Bounds on the spin states of a ligand-bridged ring of ions of spin 1, 1/2 and 1/2

The cluster has seven orbitals and 10 electrons, with model parameters in eV:
- ion A: orbitals d₁ and d₂ at ε = −9; U = 8, J = 1
- ligands L, M and P: orbital p at ε = 0; no interaction
- ions B and C: orbital d₁ at ε = −3; U = 8
Each atom has Σ εᵢnᵢ + U Σ nᵢ↑nᵢ↓, plus Kanamori's (U − 5J/2)nᵢnⱼ − 2J Sᵢ·Sⱼ + J(c†ᵢ↑c†ᵢ↓cⱼ↓cⱼ↑ + h.c.) for each pair of its orbitals. The hopping −t Σσ (c†ᵢσ cⱼσ + h.c.) has t = 0.6 for A(d₁)–L(p), B(d₁)–L(p), B(d₁)–M(p), C(d₁)–M(p), C(d₁)–P(p) and A(d₁)–P(p); t = −0.3 for L(p)–M(p), M(p)–P(p) and P(p)–L(p).

E(S) is this finite model's lowest energy with total spin S, measured from −19 eV, the rounded minimum without hopping. Which spin is lowest, and how much of the Hilbert space does a proof need?

Bounds are rounded outwards (lower ones down, upper ones up, after a tiny safety margin that can shift even round values). Unless stated otherwise, differences and percentages come from the printed numbers.

Write n(s) for an atom with n electrons and spin s. The atomic multiplets used below are
- A: 2(1) at −13; 2(0) at −11; 3(1/2) at −8
- L, M and P: 0 for any filling
- B and C: 0(0) at 0; 1(1/2) at −3; 2(0) at 2

Sort the states of spin S into classes by the multiplet on each atom, merging classes that differ by a symmetry of the bond pattern. If a state's parts have lengths xₖ, then ⟨H⟩ ≥ Σ fₖxₖ² − 2Σ τₖₗxₖxₗ, where fₖ is class k's atomic energy and τₖₗ, for l < k, is the norm of the hopping between two classes. So this comparison matrix's lowest eigenvalue bounds E(S) from below. H also conserves the parity of the electron count in each of {A(d₁), L(p), B(d₁), M(p), C(d₁), P(p)} and A(d₂), so each parity sector can have its own matrix, and E(S) is at least the least of their bounds. Numerically a lowest state lies in (odd, odd) for S = 0, 1 and 2. There the matrix has 34 classes for S = 0, 34 classes for S = 1 and 12 classes for S = 2, of which the table lists the main ones. Hopping within a class lowers f by the amount shown.

class | A L B M C P | f | τ to earlier rows, S = 0 | τ to earlier rows, S = 1 | τ to earlier rows, S = 2 | x² at the bound, S = 1 | true weight
1 | 2(1) 2(0) 1(1/2) 2(0) 1(1/2) 2(0) | 0 | – | – | – | 0.892 | 0.909
2 | 2(0) 2(0) 1(1/2) 2(0) 1(1/2) 2(0) | 2 | – | – | no such state | 0.005 | <10⁻⁵
3 | 2(1) 2(0) 1(1/2) 2(0) 2(0) 1(1/2) | 5 | 0.849 to 1 | 0.849 to 1 | 0.849 to 1 | 0.030 | 0.029
4 | 2(1) 2(0) 2(0) 1(1/2) 1(1/2) 2(0) | 5 | 0.849 to 1, 0.300 to 3 | 0.849 to 1, 0.300 to 3 | 0.849 to 1, 0.300 to 3 | 0.030 | 0.030
5 | 2(1) 2(0) 2(0) 2(0) 1(1/2) 1(1/2) | 5 | 0.300 to 3, 0.300 to 4 | 0.300 to 3, 0.300 to 4 | 0.300 to 3, 0.300 to 4 | 0.001 | 0.0007
6 | 3(1/2) 2(0) 1(1/2) 1(1/2) 1(1/2) 2(0) | 5 | – | – | – | 0.0006 | 0.0002
7 | 3(1/2) 2(0) 1(1/2) 2(0) 1(1/2) 1(1/2) | 5 | 0.849 to 1, 0.849 to 2, 0.424 to 6, 0.300 within | 0.849 to 1, 0.849 to 2, 0.424 to 6, 0.300 within | 0.849 to 1, 0.424 to 6, 0.300 within | 0.035 | 0.028
8 | 3(1/2) 2(0) 1(1/2) 2(0) 0(0) 2(0) | 8 | 1.04 to 6, 0.849 to 7 | 1.04 to 6, 0.849 to 7 | no such state | 0.0005 | 0.00009
9 | 2(1) 2(0) 2(0) 0(0) 2(0) 2(0) | 10 | no such state | 1.20 to 4 | no such state | 0.0005 | 0.0005
10 | 2(1) 2(0) 2(0) 1(1/2) 2(0) 1(1/2) | 10 | 0.600 to 3, 0.600 to 4, 0.600 to 5, 0.300 within | 0.600 to 3, 0.600 to 4, 0.600 to 5, 0.600 to 9, 0.300 within | 0.600 to 3, 0.600 to 4, 0.600 to 5, 0.300 within | 0.0006 | 0.0006
11 | 3(1/2) 1(1/2) 2(0) 2(0) 1(1/2) 1(1/2) | 10 | 0.600 to 3, 0.600 to 5, 0.600 to 7 | 0.600 to 3, 0.600 to 5, 0.600 to 7 | 0.600 to 3, 0.600 to 5, 0.600 to 7 | 0.0008 | 0.0004
12 | 3(1/2) 2(0) 1(1/2) 1(1/2) 2(0) 1(1/2) | 10 | 0.600 to 4, 0.849 to 6, 0.600 to 7, 0.300 to 11 | 0.600 to 4, 0.849 to 6, 0.600 to 7, 0.300 to 11 | 0.600 to 4, 0.849 to 6, 0.600 to 7, 0.300 to 11 | 0.0008 | 0.0004
13 | 3(1/2) 2(0) 1(1/2) 2(0) 2(0) 0(0) | 10 | 0.735 to 3, 0.849 to 7, 0.424 to 11, 0.424 to 12 | 0.735 to 3, 0.849 to 7, 0.424 to 11, 0.424 to 12 | no such state | 0.0009 | 0.0002
14 | 3(1/2) 2(0) 2(0) 1(1/2) 1(1/2) 1(1/2) | 10 | 0.600 to 4, 0.600 to 7, 0.300 to 11, 0.300 to 12 | 0.600 to 4, 0.600 to 7, 0.300 to 11, 0.300 to 12 | 0.600 to 4, 0.600 to 7, 0.300 to 11, 0.300 to 12 | 0.0006 | 0.0005
the rest | … | … | … | … | … | 0.002 | 0.0008

With their entries unrounded, the whole matrices' lowest eigenvalues are at least −0.47025, −0.47862 and −0.44355. Next, keep all states below a cut in f. Alone they give an upper bound. Keeping their coupling to the rest, whose own block is replaced by floors from its comparison matrix, gives a lower bound. For S = 1 the cuts keep 2, 4, 35, 63 and 177 of 210 states. The last row is a verified diagonalization, and the others took 1.3 s in all.

method | E(0) | E(1) | E(2)
classes by charge alone | ≥ −0.61806 | ≥ −0.61934 | ≥ −0.44493
classes by multiplet | ≥ −0.48152 | ≥ −0.48977 | ≥ −0.44493
classes by multiplet and parity | ≥ −0.47025 | ≥ −0.47862 | ≥ −0.44355
cut at 1 eV | [−0.471, 0.001] | [−0.479, 0.001] | [−0.444, 0.001]
cut at 3 eV | [−0.471, 0.001] | [−0.479, 0.001] | [−0.444, 0.001]
cut at 6 eV | [−0.47015, −0.42427] | [−0.47133, −0.42427] | [−0.44113, −0.42427]
cut at 10 eV | [−0.45773, −0.42824] | [−0.45774, −0.42839] | [−0.44113, −0.42427]
cut at 16 eV | [−0.45349, −0.45348] | [−0.45367, −0.45366] | [−0.44015, −0.44014]
all states | [−0.453481, −0.453480] | [−0.453670, −0.453669] | [−0.440145, −0.440144]

For S = 1 the multiplet bound in the sector shown misses the last row's upper end by 0.024951 eV, or 5.5% of |E(1)|, which measures the gain from hopping. Making the true state's couplings between classes all negative accounts for 4% of the unrounded slack; that part is interference around loops of classes. The ground state is a triplet, and the singlet is 0.188 to 0.190 meV higher. Given its upper bound, the rows down to the cut at 16 eV already exclude the other spins shown.

With every hopping scaled, the bound by multiplet and parity and a numerical eigenvector give these brackets.

factor | E(0) | E(1) | E(2) | width/|E(1)|
0.25 | [−0.02744, −0.02738] | [−0.02747, −0.02738] | [−0.02735, −0.02734] | 0.33%
0.5 | [−0.11186, −0.11097] | [−0.1124, −0.1109] | [−0.11034, −0.11022] | 1.4%
1.5 | [−1.135, −1.035] | [−1.177, −1.036] | [−0.989, −0.967] | 14%
2 | [−2.182, −1.855] | [−2.289, −1.858] | [−1.720, −1.653] | 23%